Testing the correlations of five spins 1/2

Let Cᵢⱼ = 4⟨Sᵢ·Sⱼ⟩, with ħ = 1. Does any state have these values?
  (a) C₁₂ = −0.7, C₁₃ = −1, C₁₄ = −0.2, C₁₅ = −1.7, C₂₃ = −0.7, C₂₄ = −0.4, C₂₅ = −0.8, C₃₄ = −0.6, C₃₅ = −0.1, C₄₅ = −0.3
  (b) C₁₂ = −1, C₁₃ = 0.2, C₁₄ = −0.2, C₁₅ = −1, C₂₃ = −0.2, C₂₄ = 0.2, C₂₅ = 1, C₃₄ = −1, C₃₅ = −0.2, C₄₅ = 0.2
  (c) C₁₂ = −0.8, C₁₃ = −0.2, C₁₄ = −0.8, C₁₅ = −0.4, C₂₃ = −1.1, C₂₄ = 0.1, C₂₅ = −1.8, C₃₄ = −2, C₃₅ = 0.4, C₄₅ = −1.3
  (d) C₁₂ = −1.6, C₁₃ = 0.3, C₁₄ = −0.1, C₁₅ = 0.1, C₂₃ = −0.8, C₂₄ = −0.5, C₂₅ = −0.5, C₃₄ = 0.1, C₃₅ = −1.1, C₄₅ = −2

(a) Each lies in a pair's range, [−3, 1]. The total spin S of a group fixes Σ Sᵢ·Sⱼ over its pairs at [S(S+1) − Σ s(s+1)]/2, and two groups with largest spins a ≥ b have a scalar product of at least −b(a + 1). So sums of C have floors, which the tables test on each group of sites.

For three sites, the sum over all pairs is at least 4·(3/4 − 3·(3/4))/2, at S = 1/2. The sum from each site in turn to the rest, such as C₁₂ + C₁₃, is at least 4·(−1/2)·2.
sites | all pairs ≥ −3 | each site with the rest ≥ −4
1 2 3 | −2.4 | −1.7, −1.4, −1.7
1 2 4 | −1.3 | −0.9, −1.1, −0.6
1 2 5 | −3.2 | −2.4, −1.5, −2.5
1 3 4 | −1.8 | −1.2, −1.6, −0.8
1 3 5 | −2.8 | −2.7, −1.1, −1.8
1 4 5 | −2.2 | −1.9, −0.5, −2
2 3 4 | −1.7 | −1.1, −1.3, −1
2 3 5 | −1.6 | −1.5, −0.8, −0.9
2 4 5 | −1.5 | −1.2, −0.7, −1.1
3 4 5 | −1 | −0.7, −0.9, −0.4

So no state has them: C₁₂ + C₁₅ + C₂₅ = −0.7 − 1.7 − 0.8 = −3.2 is 6.7% beyond its floor.

(b) Each lies in a pair's range, [−3, 1].

sites | all pairs ≥ −3 | each site with the rest ≥ −4
1 2 3 | −1 | −0.8, −1.2, 0
1 2 4 | −1 | −1.2, −0.8, 0
1 2 5 | −1 | −2, 0, 0
1 3 4 | −1 | 0, −0.8, −1.2
1 3 5 | −1 | −0.8, 0, −1.2
1 4 5 | −1 | −1.2, 0, −0.8
2 3 4 | −1 | 0, −1.2, −0.8
2 3 5 | 0.6 | 0.8, −0.4, 0.8
2 4 5 | 1.4 | 1.2, 0.4, 1.2
3 4 5 | −1 | −1.2, −0.8, 0

For four sites, the sum over all pairs is at least 4·(0 − 4·(3/4))/2, at S = 0. The sum from each site in turn to the rest, such as C₁₂ + C₁₃ + C₁₄, is at least 4·(−1/2)·(5/2). The three ways of splitting them into two pairs give sums such as C₁₃ + C₁₄ + C₂₃ + C₂₄, of at least 4·(−1)·2.
sites | all pairs ≥ −6 | each site with the rest ≥ −5 | two against two ≥ −8
1 2 3 4 | −2 | −1, −1, −1, −1 | 0, −2.4, −1.6
1 2 3 5 | −1.2 | −1.8, −0.2, −0.2, −0.2 | 0, −2.4, 0
1 2 4 5 | −0.8 | −2.2, 0.2, 0.2, 0.2 | 0, −1.6, 0
1 3 4 5 | −2 | −1, −1, −1, −1 | −2.4, −1.6, 0
2 3 4 5 | 0 | 1, −1.4, −0.6, 1 | 0, 0, 0

For five sites, the sum over all pairs is at least 4·(3/4 − 5·(3/4))/2, at S = 1/2. The sum from each site in turn to the rest, such as C₁₂ + C₁₃ + C₁₄ + C₁₅, is at least 4·(−1/2)·3.
sites | all pairs ≥ −6 | each site with the rest ≥ −6
1 2 3 4 5 | −2 | −2, 0, −1.2, −0.8, 0

All pass, which alone proves nothing. They belong to the mixture of 60% ↓₁↑₂↓₃↑₄↑₅ and 40% ↓₁↑₂↑₃↓₄↑₅, where (i,j) is a singlet and an arrow a fully polarized spin.

(c) Each lies in a pair's range, [−3, 1].

sites | all pairs ≥ −3 | each site with the rest ≥ −4
1 2 3 | −2.1 | −1, −1.9, −1.3
1 2 4 | −1.5 | −1.6, −0.7, −0.7
1 2 5 | −3 | −1.2, −2.6, −2.2
1 3 4 | −3 | −1, −2.2, −2.8
1 3 5 | −0.2 | −0.6, 0.2, 0
1 4 5 | −2.5 | −1.2, −2.1, −1.7
2 3 4 | −3 | −1, −3.1, −1.9
2 3 5 | −2.5 | −2.9, −0.7, −1.4
2 4 5 | −3 | −1.7, −1.2, −3.1
3 4 5 | −2.9 | −1.6, −3.3, −0.9

sites | all pairs ≥ −6 | each site with the rest ≥ −5 | two against two ≥ −8
1 2 3 4 | −4.8 | −1.8, −1.8, −3.3, −2.7 | −2, −4.7, −2.9
1 2 3 5 | −3.9 | −1.4, −3.7, −0.9, −1.8 | −3.5, −1.9, −2.4
1 2 4 5 | −5 | −2, −2.5, −2, −3.5 | −2.9, −2.4, −4.7
1 3 4 5 | −4.3 | −1.4, −1.8, −4.1, −1.3 | −2.8, −3.9, −1.9
2 3 4 5 | −5.7 | −2.8, −2.7, −3.2, −2.7 | −3.3, −6.2, −1.9

sites | all pairs ≥ −6 | each site with the rest ≥ −6
1 2 3 4 5 | −7.9 | −2.2, −3.6, −2.9, −4, −3.1

So no state has them: C₁₂ + C₁₃ + C₁₄ + C₁₅ + C₂₃ + C₂₄ + C₂₅ + C₃₄ + C₃₅ + C₄₅ = −0.8 − 0.2 − 0.8 − 0.4 − 1.1 + 0.1 − 1.8 − 2 + 0.4 − 1.3 = −7.9 is 32% beyond its floor.

(d) Each lies in a pair's range, [−3, 1].

sites | all pairs ≥ −3 | each site with the rest ≥ −4
1 2 3 | −2.1 | −1.3, −2.4, −0.5
1 2 4 | −2.2 | −1.7, −2.1, −0.6
1 2 5 | −2 | −1.5, −2.1, −0.4
1 3 4 | 0.3 | 0.2, 0.4, 0
1 3 5 | −0.7 | 0.4, −0.8, −1
1 4 5 | −2 | 0, −2.1, −1.9
2 3 4 | −1.2 | −1.3, −0.7, −0.4
2 3 5 | −2.4 | −1.3, −1.9, −1.6
2 4 5 | −3 | −1, −2.5, −2.5
3 4 5 | −3 | −1, −1.9, −3.1

sites | all pairs ≥ −6 | each site with the rest ≥ −5 | two against two ≥ −8
1 2 3 4 | −2.6 | −1.4, −2.9, −0.4, −0.5 | −1.1, −2.4, −1.7
1 2 3 5 | −3.6 | −1.2, −2.9, −1.6, −1.5 | −0.9, −3.4, −2.9
1 2 4 5 | −4.6 | −1.6, −2.6, −2.6, −2.4 | −1, −4, −4.2
1 3 4 5 | −2.7 | 0.3, −0.7, −2, −3 | −1, −1.5, −2.9
2 3 4 5 | −4.8 | −1.8, −1.8, −2.4, −3.6 | −2, −3.2, −4.4

sites | all pairs ≥ −6 | each site with the rest ≥ −6
1 2 3 4 5 | −6.1 | −1.3, −3.4, −1.5, −2.5, −3.5

So no state has them: C₁₂ + C₁₃ + C₁₄ + C₁₅ + C₂₃ + C₂₄ + C₂₅ + C₃₄ + C₃₅ + C₄₅ = −1.6 + 0.3 − 0.1 + 0.1 − 0.8 − 0.5 − 0.5 + 0.1 − 1.1 − 2 = −6.1 is 1.7% beyond its floor.